Anticommuting sets for a cluster–Ising model on a triangle with three tails

Each site has a spin ½ with Pauli matrices X, Y, Z, and a string is a product of these. Enclose the lowest eigenvalue E₀ of
  (a) H = −3X₁Z₂Z₃Z₄ − 3Z₁X₂Z₃Z₅ − 3Z₁Z₂X₃Z₆ − Z₁X₄ − Z₂X₅ − Z₃X₆ + 2Z₁Z₂ + 2Z₁Z₃ + 4Z₁Z₄ + 2Z₂Z₃ + 4Z₂Z₅ + 4Z₃Z₆
  (b) H = −3X₁Z₂Z₃Z₄ − 3Z₁X₂Z₃Z₅ − Z₁Z₂X₃Z₆ − Z₁X₄ − Z₂X₅ − Z₃X₆ − X₁X₂ − 3X₁X₃ − 2X₁X₄ − 3X₂X₃ − 2X₂X₅ − X₃X₆

Bounds are rounded outwards (lower ones down, upper ones up). Percentages come from the rounded numbers as printed.

(a) Giving each term its own lowest eigenvalue, E₀ ≥ −30. These terms anticommute:
  X₁Z₂Z₃Z₄ with Z₁Z₂, Z₁Z₃, Z₁Z₄
  Z₁X₂Z₃Z₅ with Z₁Z₂, Z₂Z₃, Z₂Z₅
  Z₁Z₂X₃Z₆ with Z₁Z₃, Z₂Z₃, Z₃Z₆
  Z₁X₄ with Z₁Z₄
  Z₂X₅ with Z₂Z₅
  Z₃X₆ with Z₃Z₆
A sum Σ aP of mutually anticommuting strings squares to Σ a², so it is at least −√(Σ a²). Splitting the terms into such groups,
  4Z₁Z₄ − 3X₁Z₂Z₃Z₄ ≥ −√(16 + 9) = −5
  4Z₂Z₅ − 3Z₁X₂Z₃Z₅ ≥ −√(16 + 9) = −5
  −3Z₁Z₂X₃Z₆ + 4Z₃Z₆ ≥ −√(9 + 16) = −5
  2Z₁Z₂ + 2Z₁Z₃ + 2Z₂Z₃ − Z₁X₄ − Z₂X₅ − Z₃X₆ ≥ −9 (term by term)
and E₀ ≥ −24.

Putting a = ⟨P⟩ gives Σ⟨P⟩² ≤ 1 on any such set. These inequalities can be added with weights, even where the sets overlap. The weighted sets
  2 × {Z₁X₄, Z₁Z₄}
  3 × {X₁Z₂Z₃Z₄, Z₁Z₂}
  4 × {X₁Z₂Z₃Z₄, Z₁Z₄}
  2 × {Z₂X₅, Z₂Z₅}
  3 × {Z₁X₂Z₃Z₅, Z₂Z₃}
  4 × {Z₁X₂Z₃Z₅, Z₂Z₅}
  3 × {Z₁Z₂X₃Z₆, Z₁Z₃}
  2 × {Z₃X₆, Z₃Z₆}
  4 × {Z₁Z₂X₃Z₆, Z₃Z₆}
add up to 7⟨X₁Z₂Z₃Z₄⟩² + 7⟨Z₁X₂Z₃Z₅⟩² + 7⟨Z₁Z₂X₃Z₆⟩² + 2⟨Z₁X₄⟩² + 2⟨Z₂X₅⟩² + 2⟨Z₃X₆⟩² + 3⟨Z₁Z₂⟩² + 3⟨Z₁Z₃⟩² + 6⟨Z₁Z₄⟩² + 3⟨Z₂Z₃⟩² + 6⟨Z₂Z₅⟩² + 6⟨Z₃Z₆⟩² ≤ 27. By Cauchy–Schwarz, with each squared coupling divided by its coefficient in that sum,
  ⟨H⟩² ≤ 27·(9/7 + 9/7 + 9/7 + 1/2 + 1/2 + 1/2 + 4/3 + 4/3 + 16/6 + 4/3 + 16/6 + 16/6) = 6561/14,
so E₀ ≥ −81√14/14 ≥ −21.6482.

For an upper bound, start from the state with Z₁X₄ = X₁Z₂Z₃Z₄ = Z₂X₅ = Z₁X₂Z₃Z₅ = Z₃X₆ = Z₁Z₂X₃Z₆ = 1. With c = cos θ and s = sin θ, U = exp(iθG/2) has U†PU = cP + i·sPG if P anticommutes with G. Apply U in turn for
  G = Y₆, c₁ = 21/29, s₁ = −20/29
  G = Y₄, c₂ = 21/29, s₂ = −20/29
  G = Y₅, c₃ = 21/29, s₃ = −20/29
Only products of the fixed strings have nonzero means in the starting state, so ⟨X₁Z₂Z₃Z₄⟩ = ⟨Z₁X₄⟩ = c₂ = 21/29, ⟨Z₁X₂Z₃Z₅⟩ = ⟨Z₂X₅⟩ = c₃ = 21/29, ⟨Z₁Z₂X₃Z₆⟩ = ⟨Z₃X₆⟩ = c₁ = 21/29, ⟨Z₁Z₂⟩ = ⟨Z₁Z₃⟩ = ⟨Z₂Z₃⟩ = 0, ⟨Z₁Z₄⟩ = s₂ = −20/29, ⟨Z₂Z₅⟩ = s₃ = −20/29, ⟨Z₃Z₆⟩ = s₁ = −20/29. This gives ⟨H⟩ = −3·(21/29) − 3·(21/29) − 3·(21/29) − 21/29 − 21/29 − 21/29 + 4·(−20/29) + 4·(−20/29) + 4·(−20/29) = −492/29 ≤ −16.9655.

Hence −21.6482 ≤ E₀ ≤ −16.9655, a gap of 28% of the trial energy's depth below the spectrum's mean (at 0). Numerically (uncertified) E₀ ≈ −18.1265, so the lower bound has 75% of the slack. In the numerical ground state the sets have Σ⟨P⟩² ≈ 0.96, 0.46, 0.95, 0.96, 0.46, 0.95, 0.46, 0.96, 0.95. Equality in the bound would need, among other things, ⟨Z₁Z₂⟩ ≈ −0.83, ⟨Z₁Z₃⟩ ≈ −0.83 and ⟨Z₂Z₃⟩ ≈ −0.83, where that state has −0.27, −0.27 and −0.27.

(b) Term by term, E₀ ≥ −22. These terms anticommute:
  X₁Z₂Z₃Z₄ with X₁X₂, X₁X₃, X₁X₄, X₂X₅, X₃X₆
  Z₁X₂Z₃Z₅ with X₁X₂, X₁X₄, X₂X₃, X₂X₅, X₃X₆
  Z₁Z₂X₃Z₆ with X₁X₃, X₁X₄, X₂X₃, X₂X₅, X₃X₆
  Z₁X₄ with X₁X₂, X₁X₃, X₁X₄
  Z₂X₅ with X₁X₂, X₂X₃, X₂X₅
  Z₃X₆ with X₁X₃, X₂X₃, X₃X₆
Grouping the terms,
  −X₁X₂ − Z₁X₄ ≥ −√(1 + 1) = −√2
  −3X₁X₃ − 3X₁Z₂Z₃Z₄ ≥ −√(9 + 9) = −3√2
  −3X₂X₃ − 3Z₁X₂Z₃Z₅ ≥ −√(9 + 9) = −3√2
  −2X₁X₄ − Z₁Z₂X₃Z₆ ≥ −√(4 + 1) = −√5
  −2X₂X₅ − Z₂X₅ ≥ −√(4 + 1) = −√5
  −X₃X₆ − Z₃X₆ ≥ −√(1 + 1) = −√2
and E₀ ≥ −8√2 − 2√5 ≥ −15.7859.

The weighted sets
  2 × {Z₁X₄, X₁X₃}
  2 × {X₁Z₂Z₃Z₄, X₁X₂}
  1 × {X₁Z₂Z₃Z₄, X₁X₃}
  2 × {X₁Z₂Z₃Z₄, X₁X₄}
  1 × {X₁Z₂Z₃Z₄, X₂X₅}
  2 × {Z₂X₅, X₂X₅}
  5 × {Z₁X₂Z₃Z₅, X₂X₃}
  1 × {Z₁X₂Z₃Z₅, X₁X₄}
  2 × {Z₃X₆, X₃X₆}
  2 × {Z₁Z₂X₃Z₆, X₁X₃}
add up to 6⟨X₁Z₂Z₃Z₄⟩² + 6⟨Z₁X₂Z₃Z₅⟩² + 2⟨Z₁Z₂X₃Z₆⟩² + 2⟨Z₁X₄⟩² + 2⟨Z₂X₅⟩² + 2⟨Z₃X₆⟩² + 2⟨X₁X₂⟩² + 5⟨X₁X₃⟩² + 3⟨X₁X₄⟩² + 5⟨X₂X₃⟩² + 3⟨X₂X₅⟩² + 2⟨X₃X₆⟩² ≤ 20. By Cauchy–Schwarz,
  ⟨H⟩² ≤ 20·(9/6 + 9/6 + 1/2 + 1/2 + 1/2 + 1/2 + 1/2 + 9/5 + 4/3 + 9/5 + 4/3 + 1/2) = 736/3,
so E₀ ≥ −15.6632.

For an upper bound, start from the uniform mixture with X₁X₃ = X₂X₃ = X₁X₄ = X₂X₅ = X₃X₆ = 1. Apply U in turn for
  G = Z₁Y₃Z₅, c₁ = 24/25, s₁ = 7/25
  G = Z₂Y₃Z₄, c₂ = 24/25, s₂ = 7/25
Then ⟨X₁Z₂Z₃Z₄⟩ = s₂ = 7/25, ⟨Z₁X₂Z₃Z₅⟩ = s₁ = 7/25, ⟨Z₁Z₂X₃Z₆⟩ = ⟨Z₁X₄⟩ = ⟨Z₂X₅⟩ = ⟨Z₃X₆⟩ = 0, ⟨X₁X₂⟩ = ⟨X₁X₄⟩ = ⟨X₂X₅⟩ = ⟨X₃X₆⟩ = c₁c₂ = 576/625, ⟨X₁X₃⟩ = c₂ = 24/25, ⟨X₂X₃⟩ = c₁ = 24/25. This gives ⟨H⟩ = −3·(7/25) − 3·(7/25) − 576/625 − 3·(24/25) − 2·(576/625) − 3·(24/25) − 2·(576/625) − 576/625 = −12.9696.

Hence −15.6632 ≤ E₀ ≤ −12.9696, a gap of 21% of the trial energy's depth below the spectrum's mean (at 0). Numerically E₀ ≈ −13.5391, so the lower bound has 79% of the slack. In the ground state the sets have Σ⟨P⟩² ≈ 0.80, 0.80, 0.89, 0.80, 0.80, 0.71, 0.89, 0.80, 0.63, 0.75. Equality in the bound would need, among other things, ⟨X₁Z₂Z₃Z₄⟩ ≈ 0.64, ⟨Z₁X₂Z₃Z₅⟩ ≈ 0.64 and ⟨Z₁Z₂X₃Z₆⟩ ≈ 0.64, where that state has 0.46, 0.46 and 0.27.